Seven neutrons in the 0i13/2 shell with J = 0 and J = 2 pairing: bounds on the ground state

Seven neutrons occupy one j = 13/2 orbit, a finite basis of 14 states, as in the simplest model of ¹⁸⁹Pb on a ¹⁸²Pb core. In MeV,
H = −n₀ − 0.25 n₂,
where n_J counts the pairs of angular momentum J = 0, 2, …, 12. Bound E, the lowest of the 169 levels with any total spin I.

Bounds are rounded outwards (lower ones down, upper ones up), and the certificate's collected terms down. Gaps and percentages come from the printed numbers.

⟨H⟩ depends only on the mean n_J ≥ 0, so minimizing it under any conditions that every state obeys bounds E from below. There are 7·6/2 = 21 pairs, so E ≥ 21·(−1) = −21. That minimum has n₀ = 21.

The square of the rank-k multipole operator (k = 1, …, 13) can't be negative. Recoupled into pairs, it is G_k = 7 + 2 Σ R_k(J) n_J ≥ 0, with R_k(J) = −14{13/2 13/2 J; 13/2 13/2 k} (a 6j symbol). With v particles unpaired (the seniority), the quasi-spin Casimir gives n₀ = (7 − v)(9 − v)/28. The levels divide into 1 with v = 1, 20 with v = 3, 81 with v = 5 and 67 with v = 7, so n₀ ≤ 12/7.

Of these 14 inequalities the minimum violates eight. Each step imposes the violated one that raises the bound most. Only the closest runners-up are named, and bounds come from the unrounded minima.
1. G₁₃ ≈ 7 − 2 n₀ − 1.3 n₂ − 0.4673 n₄ − 0.0885 n₆ − 0.008 n₈ − 0.0003 n₁₀ − 3×10⁻⁶ n₁₂ is −35 there. Imposing G₁₃ ≥ 0 gives E ≥ −3.50, at n₀ ≈ 3.50 and n₁₂ ≈ 17.50. In its place, n₀ ≤ 12/7 would give −6.54, G₃ (which was −35) would give −8.60 and G₅ (which was −35) would give −8.86.
2. Imposing n₀ ≤ 12/7 gives E ≥ −2.41, at n₀ = 12/7, n₂ ≈ 2.75 and n₁₂ ≈ 16.54. In its place, G₃ (which was −12) would give −3.48, G₉ (which was −0.39) would give −3.48 and G₇ (which was −3.9) would give −3.49.
3. G₃ = 7 − (48620 n₀ + 31603 n₂ + 2105 n₄ − 19994 n₆ − 16654 n₈ + 10725 n₁₀ + 17303 n₁₂)/24310 is −11.8 there. Imposing G₃ ≥ 0 gives E ≥ −2.40, at n₀ = 12/7, n₂ ≈ 2.71, n₈ ≈ 6.45 and n₁₀ ≈ 10.13. In its place, G₅ (which was −11) would give −2.41.
4. G₉ = 7 − (193154 n₀ − 96577 n₂ + 74727 n₄ − 68471 n₆ + 59179 n₈ + 38051 n₁₀ + 2171 n₁₂)/96577 is −1.7 there. Imposing G₉ ≥ 0 gives E ≥ −2.39, at n₀ = 12/7, n₂ ≈ 2.70, n₈ ≈ 7.70, n₁₀ ≈ 3.64 and n₁₂ ≈ 5.25. In its place, G₁ (which was −2.3) would give −2.39.
5. G₅ = 7 − (184756 n₀ + 39083 n₂ − 81415 n₄ − 2886 n₆ + 64614 n₈ − 60159 n₁₀ + 73931 n₁₂)/92378 is −4.79 there. Imposing G₅ ≥ 0 gives E ≥ −2.39, at n₀ = 12/7, n₂ ≈ 2.666, n₆ ≈ 0.5887, n₈ ≈ 6.449, n₁₀ ≈ 6.695 and n₁₂ ≈ 2.887.
6. G₁ = 7 − (390 n₀ + 366 n₂ + 310 n₄ + 222 n₆ + 102 n₈ − 50 n₁₀ − 234 n₁₂)/195 is −0.29 there. Imposing G₁ ≥ 0 gives E ≥ −2.36, at n₀ = 12/7, n₂ ≈ 2.58, n₆ ≈ 0.635, n₈ ≈ 6.36, n₁₀ ≈ 6.70 and n₁₂ ≈ 3.01.
Now all 14 hold, and G₁₃ is no longer tight. For a certificate, subtract the conditions with rounded multipliers, collect terms, and give all 21 pairs the lowest coefficient:
H ≥ H − 0.6114 (12/7 − n₀) − 0.08747 G₃ − 0.006492 G₉ − 0.03119 G₅ − 0.07051 G₁
≥ −2.4178 + 0.0027 n₀ + 0.0027 n₂ + 0.0972 n₄ + 0.0027 n₆ + 0.0027 n₈ + 0.0027 n₁₀ + 0.0027 n₁₂
≥ −2.4178 + 21·0.0027 ≥ −2.37. The unrounded certificate, which isn't printed, proves the stronger −2.36.
Leaving out one group at a time, the linear program falls to −5.23 without the odd-rank G_k and to −2.69 without seniority, and can spare the even-rank G_k.

Trial states in this sector bound E from above. The one of seniority 1, with n_J ≈ 1.71, 1.07, 1.93, 2.79, 3.64, 4.50, 5.36, gives E ≤ −1.98. The best vector in 169 determinants (10 ms), with n_J ≈ 1.70, 1.15, 1.74, 2.71, 3.79, 4.75, 5.16, gives E ≤ −1.99. The best vector's excess of 0.38 MeV over −2.37 comes from the certificate's terms (multiplier times value in the unrounded state), led by 0.0945·1.74 for n₄ (43%), 0.08747·1.01 for G₃ (23%), 0.07051·1.00 for G₁ (19%) and 0.03119·1.03 for G₅ (8%). The other 7% is rounding and smaller terms.

For O of the form a†a†a† (T1) or a†a†a (T2), the three-body terms of O†O + OO† ≥ 0 cancel, which leaves 34 matrix conditions on the n_J, of size ≤ 7. Step 6 violates 25, above all T2 at rank 7/2. That one implies −59 n₀ − 78 n₂ + 173 n₄ + 50 n₆ − 46 n₈ + 67 n₁₀ − 47 n₁₂ ≥ 0, where step 6 has −256, and this cut alone gives −2.29. With all 34, a minimum (uncertified) has n_J ≈ 1.71, 1.87, 0.83, 2.09, 4.62, 6.14, 3.73.
conditions | E ≥ | gap | time
sum rules | −21.00 | 1293% | <1 ms
linear program | −2.36 | 25% | 1 ms
+ T1 | −2.25 | 18% | 20 ms
+ T2 | −2.19 | 14% | 60 ms
Gaps to the upper bound are shares of the 1.47 MeV of binding below −0.52, the mean energy of all states. So −2.19 ≤ E ≤ −1.99 MeV, with the lower bound from the T2 row, whose own certificate isn't printed.

At fixed I, Σ J(J + 1) n_J is fixed too, and each spin gets its own two lower bounds and upper bound. Here are eight of them.
I | levels | linear program | + T1, T2 | E ≤
5/2 | 7 | −1.80 | −1.54 | −1.12
7/2 | 9 | −1.79 | −1.53 | −1.18
9/2 | 10 | −1.78 | −1.52 | −1.24
11/2 | 11 | −1.77 | −1.51 | −1.41
13/2 | 13 | −2.29 | −2.13 | −1.99
15/2 | 12 | −1.73 | −1.47 | −1.30
17/2 | 13 | −1.71 | −1.45 | −1.28
19/2 | 12 | −1.68 | −1.43 | −1.17
The ground state lies at or below −1.99. Run on all 24 possible spins, listed or not, the linear program proves that it has I = 13/2, the least bound among the rest being −1.81 at I = 3/2. The least of all the spins' bounds, at I = 13/2, sharpens the result to E ≥ −2.13 MeV.